Ising model on the triangular lattice, with J₁, J₃, J₄ and h

The infinite triangular lattice consists of the integer points (x, y), with metric R² = x² + xy + y². Each site has a spin σ = ±1, and H = Σ J σᵢσⱼ − Σ h σᵢ, counting each pair once, with couplings labelled by symmetry class.

class | R² | example | pairs per site
1 | 1 | (0,0) to (1,0) | 3
3 | 4 | (0,0) to (2,0) | 3
4 | 7 | (0,0) to (2,1) | 6

Bound the ground-state energy per site, E₀, for (J₁, J₃, J₄, h) = (3, 1, −1, 1), (2, 1, −2, 2), (−6, 1, 1, 1) and (3, −1, −1, 2).

With spatial averages M = ⟨σ⟩ and C = ⟨σᵢσⱼ⟩, the energy per site is E = 3J₁C₁ + 3J₃C₃ + 6J₄C₄ − hM. An inequality that holds in every state of a small cluster can be averaged over all the cluster's symmetry images. That makes it a linear constraint on these moments in any configuration, periodic or not. Below, a, b, c, … are the values on a cluster's sites, in order, and brackets give the classes of their pairs. Each step adds a constraint that the last optimum violates, and minimizes E again. The steps were picked from a wider search, with the final certificate known.

For (3, 1, −1, 1), E = −M + 9C₁ + 3C₃ − 6C₄. Term by term, E ≥ −19 at the moments (M, C₁, C₃, C₄) = (1, −1, −1, 1).
On the pair a (0,0), b (2,0) [in class 3], L₁ = ⟨(1−a)(1−b)⟩ = 1 − 2M + C₃ ≥ 0. It was −2 at the last optimum; now linear programming gives E ≥ −18 at (0, −1, −1, 1).
On the triangle a (0,0), b (2,1), c (1,2) [bc in class 1; ab, ac in 4], ⟨(b+c−a)²⟩ = 3 + 2C₁ − 4C₄ ≥ 1, as the sum is odd, so L₂ = 1 + C₁ − 2C₄ ≥ 0. It was −2; now E ≥ −12 at (0, −1, −1, 0).
On (0,0), (1,0), (0,1) [all pairs in class 1], (a+b+c)² ≥ 1 gives L₃ = 1 + 3C₁ ≥ 0. It was −2; now E ≥ −8 at (0, −1/3, −1, 1/3).
On (0,0), (2,0), (0,2) [all pairs in class 3], (a+b+c)² ≥ 1 gives L₄ = 1 + 3C₃ ≥ 0. It was −2; now E ≥ −19/3 at (1/3, −1/3, −1/3, 1/3).
On a (0,−1), b (0,0), c (1,0), d (2,0), e (1,1) [ab, bc, cd, ce, de in 1; ac, be in a further class 2, with R² = 3; bd in 3; ad, ae in 4], ⟨(b+2c+2d+2e−a−1)²⟩ = 15 − 12M + 26C₁ + 4C₃ − 8C₄ ≥ 1, so L₅ = 7 − 6M + 13C₁ + 2C₃ − 4C₄ ≥ 0. It was −4/3; now E ≥ −55/9 at (1/9, −1/3, −1/3, 1/3).
On a (2,−1), b (0,0), c (1,0), d (2,0), e (0,1), f (1,2) [ac, ad, bc, be, cd, ce in 1; ab, de, df, ef in 2; ae, bd, cf in 3; af, bf in 4], ⟨(a+b+c+d+e−f−1)²⟩ = 7 − 8M + 12C₁ + 2C₃ − 4C₄ ≥ 1, so L₆ = 3 − 4M + 6C₁ + C₃ − 2C₄ ≥ 0. It was −4/9; now E ≥ −6 at (0, −1/3, −1/3, 1/3).
The certificate is E + 6 = (11/4)L₂ + (19/12)L₃ + (11/12)L₄ + (1/4)L₆, in which no term is negative. From above, a search of periodic cells suggests σ = −1 only where x − y ≡ 0, 1 mod 4 (4-site cell). Per cell 8 of 12, 8 of 12 and 8 of 24 pairs are antiparallel, which matches the optimum, so E₀ = −6.
Relative to the ordering energy (a uniformly random configuration’s energy minus this one’s), 6, the gap went 217%, 200%, 100%, 33%, 5.6%, 1.9%, 0, and dropping one constraint reopens it to 61% (L₂), 44% (L₃), 31% (L₄) or 1.9% (L₆). For general couplings the multipliers are (−12J₄ − h)/4 on L₂, (12J₁ + 12J₄ − 5h)/12 on L₃, (12J₃ − h)/12 on L₄ and h/4 on L₆. Varying h alone, the proof holds for 0 ≤ h ≤ 24/5.

For (2, 1, −2, 2), E = −2M + 6C₁ + 3C₃ − 12C₄. With L₁ to L₆, E ≥ −23/3 at (1/3, −1/15, −1/3, 7/15).
On a (0,0), b (1,0), c (2,0), d (−1,1), e (0,2), f (1,2) [ab, ad, bc, ef in 1; bd, be, cf, de in 2; ac, ae, bf, ce in 3; af, cd, df in 4], ⟨(a+b+c−d+e+f−1)²⟩ = 7 − 8M + 4C₁ + 8C₃ − 2C₄ ≥ 1, so L₇ = 3 − 4M + 2C₁ + 4C₃ − C₄ ≥ 0. It was −4/15, but (1/3, 1/9, −1/3, 5/9) still reaches −23/3.
On a (2,−2), b (0,0), c (1,0), d (2,0), e (0,1), f (1,1) [bc, be, cd, ce, cf, df, ef in 1; ac, bf, de in 2; ab, ad, bd in 3; ae, af in 4], ⟨(4a+2b+c+2d−e−f−2)²⟩ = 31 − 28M − 2C₁ + 40C₃ − 16C₄ ≥ 1, so L₈ = 15 − 14M − C₁ + 20C₃ − 8C₄ ≥ 0. It was −8/9; now E ≥ −935/123 at (37/123, 1/41, −1/3, 21/41).
On a (0,0), b (1,0), c (2,0), d (0,2), e (2,2), add these lines, whose means follow the arrows:
  −(a + c + d + e) → −4M
  ab → C₁
  ac + ad + cd + ce + de → 5C₃
  −be → −C₄
Over 2⁵ states the least sum is −3, so L₉ = 3 − 4M + C₁ + 5C₃ − C₄ ≥ 0. It was −44/123; now E ≥ −605/81 at (19/81, 17/81, −1/3, 49/81).
On a (1,0), b (2,0), c (3,0), d (0,1), e (0,2), f (2,2), g (1,3), add:
  −(ab + bc) → −2C₁
  ac + be + bf + ef → 4C₃
  −(af + bg + cd + ce + df + dg) → −6C₄
  bd − ae → 0, in class 2
Over 2⁷ states the least sum is −4, so L₁₀ = 2 − C₁ + 2C₃ − 3C₄ ≥ 0. It was −56/81; now E ≥ −37/5 at (1/5, −1/15, −1/3, 7/15).
The certificate is E + 37/5 = (28/5)L₂ + (1/10)L₄ + (1/2)L₉ + (1/10)L₁₀. Take σ = −1 only where x − y ≡ 0, 1 mod 5 (5-site cell). Per cell 8 of 15, 10 of 15 and 8 of 30 pairs are antiparallel, which matches the optimum, so E₀ = −37/5.
Relative to the ordering energy, 37/5, the gap went 3.6%, 3.6%, 2.7%, 0.93%, 0, and dropping one constraint reopens it to 71% (L₂), 1.4% (L₄), 1.8% (L₉) or 0.93% (L₁₀). The simpler choice of σ = −1 only where x − y ≡ 0, 1 mod 4 (4-site cell) has moments (0, −1/3, −1/3, 1/3), so the certificate's nonzero terms are L₉ = 2/3 and L₁₀ = 2/3, and it lies (1/2)·(2/3) + (1/10)·(2/3) = 2/5 above the lower bound.

For (−6, 1, 1, 1), E = −M − 18C₁ + 3C₃ + 6C₄. With L₁ to L₁₀, E ≥ −76/3 at (1/3, 1, −1/3, −1).
On (0,0), (2,1) [in class 4], L₁₁ = ⟨(1−a)(1−b)⟩ = 1 − 2M + C₄ ≥ 0. It was −2/3; now E ≥ −25 at (0, 1, −1/3, −1).
On (0,0), (1,0), (2,0) [ab, bc in 1; ac in 3], (a−b+c)² ≥ 1 gives L₁₂ = 1 − 2C₁ + C₃ ≥ 0. It was −4/3; now E ≥ −21 at (0, 1, 1, −1).
On (0,0), (0,1), (2,1) [ab in 1; bc in 3; ac in 4], (a−b+c)² ≥ 1 gives L₁₃ = 1 − C₁ − C₃ + C₄ ≥ 0. It was −2; now E ≥ −13 at (0, 1/3, −1/3, −1).
On (3,0), (0,1), (1,3) [all pairs in class 4], (a+b+c)² ≥ 1 gives L₁₄ = 1 + 3C₄ ≥ 0. It was −2; now E ≥ −12 at (1/3, 5/9, 1/9, −1/3).
On a (1,−1), b (1,0), c (3,0), d (0,1), e (0,2) [ab, bd, de in 1; ad, be in 2; bc in 3; ac, ae, cd, ce in 4], ⟨(2a−2b+2c+d+e−1)²⟩ = 15 − 8M − 10C₁ − 8C₃ + 20C₄ ≥ 1, so L₁₅ = 7 − 4M − 5C₁ − 4C₃ + 10C₄ ≥ 0. It was −8/9; now E ≥ −106/9 at (1/9, 5/9, 1/9, −1/3).
On a (0,−1), b (1,−1), c (0,0), d (1,0), e (2,0), f (0,1), g (2,1), k (−1,2), add:
  d + f − (a + b + e + g) − 2k → −4M
  −(ac + bd + cf + de + eg + fk) → −6C₁
  −(ce + dk + fg) → −3C₃
  ae + ak + bg + bk + cg + ek + gk → 7C₄
Over 2⁸ states the least sum is −6, so L₁₆ = 6 − 4M − 6C₁ − 3C₃ + 7C₄ ≥ 0. It was −4/9; now E ≥ −35/3 at (0, 5/9, 1/9, −1/3).
The certificate is E + 35/3 = (27/4)L₁₂ + 3L₁₃ + (5/12)L₁₄ + (1/4)L₁₆. Take σ = −1 only where y ≡ 0, 1, 2 mod 6 (6-site cell). Per cell 4 of 18, 8 of 18 and 24 of 36 pairs are antiparallel, which matches the optimum, so E₀ = −35/3.
Relative to the ordering energy, 35/3, the gap went 117%, 114%, 80%, 11%, 2.9%, 0.95%, 0, and dropping one constraint reopens it to 77% (L₁₂), 27% (L₁₃), 4.3% (L₁₄) or 0.95% (L₁₆). As C₁ = 5/9 − (1/3)L₁₂ − (1/3)L₁₃ + (1/9)L₁₄, any configuration within ε of E₀ has 5/9 − (1/9)ε ≤ C₁ ≤ 5/9 + (4/15)ε.

For (3, −1, −1, 2), E = −2M + 9C₁ − 3C₃ − 6C₄. With L₁ to L₁₆, E ≥ −26/3 at (1/3, −1/3, 1, 1/3).
On a (0,0), b (1,0), c (2,0), d (0,1), e (1,1), f (2,1), g (0,2), k (1,2), add:
  2a − 2(c + e + f + g + k) → −8M
  3fk + 2(ce + cf + ef + eg + ek + gk) + ab + ad + bd → 18C₁
  2cg − (bk + df) − 2(ac + ag) → −4C₃
  −3(af + ak) → −6C₄
  2(ck + fg) − (bf + dk) − 2ae → 0, in class 2
Over 2⁸ states the least sum is −8, so L₁₇ = 4 − 4M + 9C₁ − 2C₃ − 3C₄ ≥ 0. It was −10/3; now E ≥ −7 at (−1/2, −1/3, 1, 1/3).
On a cluster of 18 sites, optimized weights (not listed), checked on all 2¹⁸ states, give L₁₈ = 56 − 23M + 116C₁ − 42C₃ − 85C₄ ≥ 0. It was −83/2; now E ≥ −8854/2073 at (275/2073, −1/3, −139/2073, 139/691).
On the sites of L₁₇, add:
  −(b + c + d + f + g + k) − 2e → −8M
  4(bd + fk) + 3(ab + ad) + 2(be + ce + de + ef + eg + ek) + bc + cf + dg + gk → 30C₁
  cg − 2(bk + df) → −3C₃
  −3(af + ak) → −6C₄
  bg + cd + ck + fg − 2(bf + dk) → 0, in class 2
Over 2⁸ states the least sum is −11, so L₁₉ = 11 − 8M + 30C₁ − 3C₃ − 6C₄ ≥ 0. It was −2212/2073; now E ≥ −17/4 at (1/4, −1/4, 0, 1/4).
The certificate is E + 17/4 = (3/1264)L₆ + (6/79)L₁₇ + (21/316)L₁₈ + (25/1264)L₁₉. Take σ = −1 only at (0,0), (3,0), (1,1), (1,2), (3,2), (2,3), with periods (4,0), (0,4) (16-site 4×4 cell). Per cell 30 of 48, 24 of 48 and 36 of 96 pairs are antiparallel, which matches the optimum, so E₀ = −17/4.
Relative to the ordering energy, 17/4, the gap went 104%, 65%, 0.50%, 0, and dropping one constraint reopens it to 0.034% (L₆), 1.3% (L₁₇), 65% (L₁₈) or 0.50% (L₁₉). The simpler choice of σ = −1 only where x − y ≡ 0, 1 mod 4 (4-site cell) has moments (0, −1/3, −1/3, 1/3), so the certificate's nonzero terms are L₁₇ = 2/3 and L₁₈ = 3, and it lies (6/79)·(2/3) + (21/316)·3 = 1/4 above the lower bound.

The searches whose results were kept took 3 s.